Young-diagram inequalities for an SU(3) branched chain with four sites and two pendant sites per cell

For each n ∈ ℤ, the sites aₙ, bₙ, cₙ and dₙ have three states (colours), P swaps two sites, and

H = Σₙ [P(aₙ, bₙ) + P(bₙ, cₙ) + P(bₙ, bₙ₊₁) + P(cₙ, dₙ)].

Bound the ground-state energy per cell, e, in exact rationals.

Bounds and percentage ranges are rounded outwards (lower ends down, upper ends up). The gap and percentages come from the printed bounds.

Averaged over n, let x = ⟨P(aₙ, bₙ)⟩, y = ⟨P(bₙ, cₙ)⟩, z = ⟨P(bₙ, bₙ₊₁)⟩ and u = ⟨P(cₙ, dₙ)⟩, so that e = x + y + z + u. A block here is two groups of sites, with one coupling inside each and one between them. The sum P(A) of all swaps in a group equals Σ(column − row) over the boxes of its Young diagram, which has at most three rows and is written by row lengths. The swaps across are P(A; B) = P(A ∪ B) − P(A) − P(B), and α⊗β → γ gives the diagrams of A, B and A ∪ B. A block's lowest level is a linear inequality on the means, and a linear program combines these.

Single bonds give x ≥ −1, y ≥ −1, z ≥ −1 and u ≥ −1, so e ≥ −1 − 1 − 1 − 1 = −4. Such blocks of three gain nothing in x, y, z and u alone.

Blocks of four sites:
- P(a₁, c₁, b₂; b₁) is least for [21]⊗[1] → [211], at −2 − 0 = −2, so x + y + z ≥ −2 (the last optimum had −3).
Then e = (x + y + z) + u ≥ −2 − 1 = −3. An optimal point is x = −1/2, y = −1, z = −1/2, u = −1. Such blocks of five or six gain nothing in x, y, z and u alone.

Bring in the uncoupled p = ⟨P(bₙ, dₙ)⟩, which must cancel in the end:
- P(b₁, a₂, c₂, b₃; b₂) is least for [22]⊗[1] → [221], at −2 − 0 = −2, tied with [31]⊗[1] → [311], so x + y + 2z ≥ −2 (was −5/2).
- P(b₁, a₂, c₂, d₂, b₃; b₂) is least for [32]⊗[1] → [321], at 0 − 2 = −2, tied with [41]⊗[1] → [411], so x + y + 2z + p ≥ −2.
- 2P(b₁, d₁; c₁) − P(b₁, d₁) is least for [11]⊗[1] → [111], at 2(−3 + 1) − (−1) = −3, tied with [2]⊗[1] → [21], so 2y + 2u − p ≥ −3.
Then e = (1/2)x + (1/4)(x + y + 2z) + (1/4)(x + y + 2z + p) + (1/4)(2y + 2u − p) + (1/2)u ≥ −1/2 − 1/2 − 1/2 − 3/4 − 1/2 = −11/4 = −2.75. An optimal point is x = −1, y = −1/2, z = −1/4, u = −1, p = 0.

All two-group blocks of up to six among nine consecutive sites (ordered a₁, b₁, c₁, d₁, a₂, …), with 26 unknowns, stay at −11/4. The uncoupled p was picked with hindsight, by trying subsets of the means in this program's certificate.

From above, take products of antisymmetrized blocks. A swap is −1 inside one, and between blocks its mean is the chance of equal colours. Periods of 1, 2 and 3 cells were searched.
- Single sites, repeated every two cells: give colour 1 to a₁, c₁, a₂, c₂, colour 2 to b₁, d₁, d₂ and colour 3 to b₂. Then x = 0, y = 0, z = 0 and u = 0, so e ≤ 0.
- Pairs, repeated every two cells: antisymmetrize a₁b₁ in colours {1, 2}, c₁d₁ in colours {1, 3}, a₂b₂ in colours {1, 3} and c₂d₂ in colours {1, 2}. Then x = −1, y = 1/4, z = 1/4 and u = −1, so e ≤ −3/2 = −1.5.
- Up to three sites: nothing lower was found.

Numerically, weighted clusters of 9 sites certify e ≥ −2.456 (2 s for the best cluster tried), and a matrix-product state of bond dimension 32 certifies e ≤ −2.314 (3 s). The gap between the rational bounds −11/4 and −3/2 is 1.25, about 34% of the best upper bound's depth below the infinite-temperature energy of 4/3. By the numerical bounds, the rational lower bound's own error is 23 to 35% of that gap.

The matrix-product state has x = −0.738, y = −0.544, z = −0.129, u = −0.903 and p = −0.080 (uncertified). Its excess over −11/4, which includes its own error, is the sum of each inequality's slack times its multiplier:

inequality | slack | multiplier | product
x ≥ −1 | 0.262 | 1/2 | 0.131
x + y + 2z ≥ −2 | 0.460 | 1/4 | 0.115
x + y + 2z + p ≥ −2 | 0.380 | 1/4 | 0.095
2y + 2u − p ≥ −3 | 0.186 | 1/4 | 0.047
u ≥ −1 | 0.097 | 1/2 | 0.049

These products, from the rounded means, add up to 0.437.